A ferromagnet with one antiferromagnetic bond on a graph of six sites and eleven bonds

For spins ½, Dᵢⱼ = 1/4 − Sᵢ·Sⱼ projects a pair on its singlet. Up to which K is the polarized state, of energy 0, a ground state?
  (a) H = 3D₁₂ + 2D₁₃ + 3D₁₄ + 2D₁₅ + 3D₂₄ + 2D₂₆ + 2D₃₄ + 3D₃₅ + 3D₃₆ + 2D₄₅ − K·D₅₆
  (b) H = 3D₁₂ + D₁₃ + D₁₅ + 3D₂₄ + 3D₂₆ + D₃₄ + D₃₅ + 3D₃₆ + D₄₅ + 3D₅₆ − K·D₁₄
  (c) H = 2D₁₂ + 2D₁₃ + D₁₄ + 2D₁₅ + 2D₂₄ + 2D₃₄ + D₃₅ + 2D₃₆ + 2D₄₅ + 2D₅₆ − K·D₂₆
  (d) H = 2D₁₂ + D₁₃ + 2D₁₄ + D₁₅ + 2D₂₄ + 2D₂₆ + 2D₃₅ + 2D₃₆ + D₄₅ + 2D₅₆ − K·D₃₄

Bounds are rounded outwards (lower ones down, upper ones up).

(a) By the octopus inequality of Caputo, Liggett and Richthammer, a star of positive couplings obeys Σᵢ JᵢDₖᵢ ≥ Σ JᵢJⱼDᵢⱼ/ΣJ, summed over the pairs of its ends, just as a star of conductances equals a mesh. Remove sites 2, 1, 3 and 4 in turn:
  3D₁₂ + 3D₂₄ + 2D₂₆ ≥ (9/8)D₁₄ + (3/4)D₁₆ + (3/4)D₄₆, making (33/8)D₁₄
  2D₁₃ + (33/8)D₁₄ + 2D₁₅ + (3/4)D₁₆ ≥ (66/71)D₃₄ + (32/71)D₃₅ + (12/71)D₃₆ + (66/71)D₄₅ + (99/284)D₄₆ + (12/71)D₅₆, making (208/71)D₃₄, (245/71)D₃₅, (225/71)D₃₆, (208/71)D₄₅ and (78/71)D₄₆
  (208/71)D₃₄ + (245/71)D₃₅ + (225/71)D₃₆ ≥ (25480/24069)D₄₅ + (7800/8023)D₄₆ + (18375/16046)D₅₆, making (1352/339)D₄₅, (234/113)D₄₆ and (297/226)D₅₆
  (1352/339)D₄₅ + (234/113)D₄₆ ≥ (12168/8927)D₅₆, making (423/158)D₅₆
So H ≥ (423/158 − K)D₅₆, whatever the number of flipped spins.

One flipped spin with amplitudes cᵢ has 2⟨ψ|Dᵢⱼ|ψ⟩ = (cᵢ − cⱼ)². Take the network's voltages, in reverse order: c₅ = 158, c₆ = 0,
  c₄ = (52c₅ + 27c₆)/79 = 104
  c₃ = (208c₄ + 245c₅ + 225c₆)/678 = 89
  c₁ = (16c₃ + 33c₄ + 16c₅ + 6c₆)/71 = 104
  c₂ = (3c₁ + 3c₄ + 2c₆)/8 = 78
Then 2⟨ψ|H|ψ⟩ = 3·26² + 2·15² + 2·54² + 3·26² + 2·78² + 2·15² + 3·69² + 3·89² + 2·54² − 158²K = 66834 − 24964K. The threshold is exactly K = 423/158 ≈ 2.6772.

Subtracting the mean of c leaves this unchanged, and makes the squared norm 60601 − 533²/6 = 79517/6. At K = 3, then, the ground-state energy is at least 423/158 − 3 = −51/158 ≥ −0.3228 and at most (66834 − 74892)/(2·(79517/6)) ≤ −0.3040. Numerically (uncertified) it is −0.305.

(b) Remove sites 2, 3, 5 and 6 in turn:
  3D₁₂ + 3D₂₄ + 3D₂₆ ≥ D₁₄ + D₁₆ + D₄₆
  D₁₃ + D₃₄ + D₃₅ + 3D₃₆ ≥ (1/6)D₁₄ + (1/6)D₁₅ + (1/2)D₁₆ + (1/6)D₄₅ + (1/2)D₄₆ + (1/2)D₅₆, making (7/6)D₁₄, (7/6)D₁₅, (3/2)D₁₆, (7/6)D₄₅, (3/2)D₄₆ and (7/2)D₅₆
  (7/6)D₁₅ + (7/6)D₄₅ + (7/2)D₅₆ ≥ (7/30)D₁₄ + (7/10)D₁₆ + (7/10)D₄₆, making (7/5)D₁₄, (11/5)D₁₆ and (11/5)D₄₆
  (11/5)D₁₆ + (11/5)D₄₆ ≥ (11/10)D₁₄, making (5/2)D₁₄
So H ≥ (5/2 − K)D₁₄.

The voltages are c₁ = 2, c₄ = 0,
  c₆ = (c₁ + c₄)/2 = 1
  c₅ = (c₁ + c₄ + 3c₆)/5 = 1
  c₃ = (c₁ + c₄ + c₅ + 3c₆)/6 = 1
  c₂ = (c₁ + c₄ + c₆)/3 = 1
Then 2⟨ψ|H|ψ⟩ = 3·1² + 1² + 1² + 3·1² + 1² + 1² − 2²K = 10 − 4K. The threshold is exactly K = 5/2 = 2.5.

The squared norm becomes 8 − 6²/6 = 2. At K = 3, then, the ground-state energy is at least 5/2 − 3 = −1/2 = −0.5 and at most (10 − 12)/(2·2) = −1/2 = −0.5. Numerically it is −0.500.

(c) Remove sites 1, 4, 3 and 5 in turn:
  2D₁₂ + 2D₁₃ + D₁₄ + 2D₁₅ ≥ (4/7)D₂₃ + (2/7)D₂₄ + (4/7)D₂₅ + (2/7)D₃₄ + (4/7)D₃₅ + (2/7)D₄₅, making (16/7)D₂₄, (16/7)D₃₄, (11/7)D₃₅ and (16/7)D₄₅
  (16/7)D₂₄ + (16/7)D₃₄ + (16/7)D₄₅ ≥ (16/21)D₂₃ + (16/21)D₂₅ + (16/21)D₃₅, making (4/3)D₂₃, (4/3)D₂₅ and (7/3)D₃₅
  (4/3)D₂₃ + (7/3)D₃₅ + 2D₃₆ ≥ (28/51)D₂₅ + (8/17)D₂₆ + (14/17)D₅₆, making (32/17)D₂₅ and (48/17)D₅₆
  (32/17)D₂₅ + (48/17)D₅₆ ≥ (96/85)D₂₆, making (8/5)D₂₆
So H ≥ (8/5 − K)D₂₆.

The voltages are c₂ = 5, c₆ = 0,
  c₅ = (3c₆ + 2c₂)/5 = 2
  c₃ = (7c₅ + 6c₆ + 4c₂)/17 = 2
  c₄ = (c₂ + c₃ + c₅)/3 = 3
  c₁ = (2c₂ + 2c₃ + c₄ + 2c₅)/7 = 3
Then 2⟨ψ|H|ψ⟩ = 2·2² + 2·1² + 2·1² + 2·2² + 2·1² + 2·2² + 2·1² + 2·2² − 5²K = 40 − 25K. The threshold is exactly K = 8/5 = 1.6.

The squared norm becomes 51 − 15²/6 = 27/2. At K = 2, then, the ground-state energy is at least 8/5 − 2 = −2/5 = −0.4 and at most (40 − 50)/(2·(27/2)) = −10/27 ≤ −0.3703. Numerically it is −0.372.

(d) Remove sites 2, 1, 5 and 6 in turn:
  2D₁₂ + 2D₂₄ + 2D₂₆ ≥ (2/3)D₁₄ + (2/3)D₁₆ + (2/3)D₄₆, making (8/3)D₁₄
  D₁₃ + (8/3)D₁₄ + D₁₅ + (2/3)D₁₆ ≥ (1/2)D₃₄ + (3/16)D₃₅ + (1/8)D₃₆ + (1/2)D₄₅ + (1/3)D₄₆ + (1/8)D₅₆, making (35/16)D₃₅, (17/8)D₃₆, (3/2)D₄₅, D₄₆ and (17/8)D₅₆
  (35/16)D₃₅ + (3/2)D₄₅ + (17/8)D₅₆ ≥ (35/62)D₃₄ + (595/744)D₃₆ + (17/31)D₄₆, making (33/31)D₃₄, (272/93)D₃₆ and (48/31)D₄₆
  (272/93)D₃₆ + (48/31)D₄₆ ≥ (408/403)D₃₄, making (27/13)D₃₄
So H ≥ (27/13 − K)D₃₄.

The voltages are c₃ = 26, c₄ = 0,
  c₆ = (17c₃ + 9c₄)/26 = 17
  c₅ = (35c₃ + 24c₄ + 34c₆)/93 = 16
  c₁ = (3c₃ + 8c₄ + 3c₅ + 2c₆)/16 = 10
  c₂ = (c₁ + c₄ + c₆)/3 = 9
Then 2⟨ψ|H|ψ⟩ = 2·1² + 16² + 2·10² + 6² + 2·9² + 2·8² + 2·10² + 2·9² + 16² + 2·1² − 26²K = 1404 − 676K. The threshold is exactly K = 27/13 ≈ 2.0769.

The squared norm becomes 1402 − 78²/6 = 388. At K = 3, then, the ground-state energy is at least 27/13 − 3 = −12/13 ≥ −0.9231 and at most (1404 − 2028)/(2·388) = −78/97 ≤ −0.8041. Numerically it is −0.828.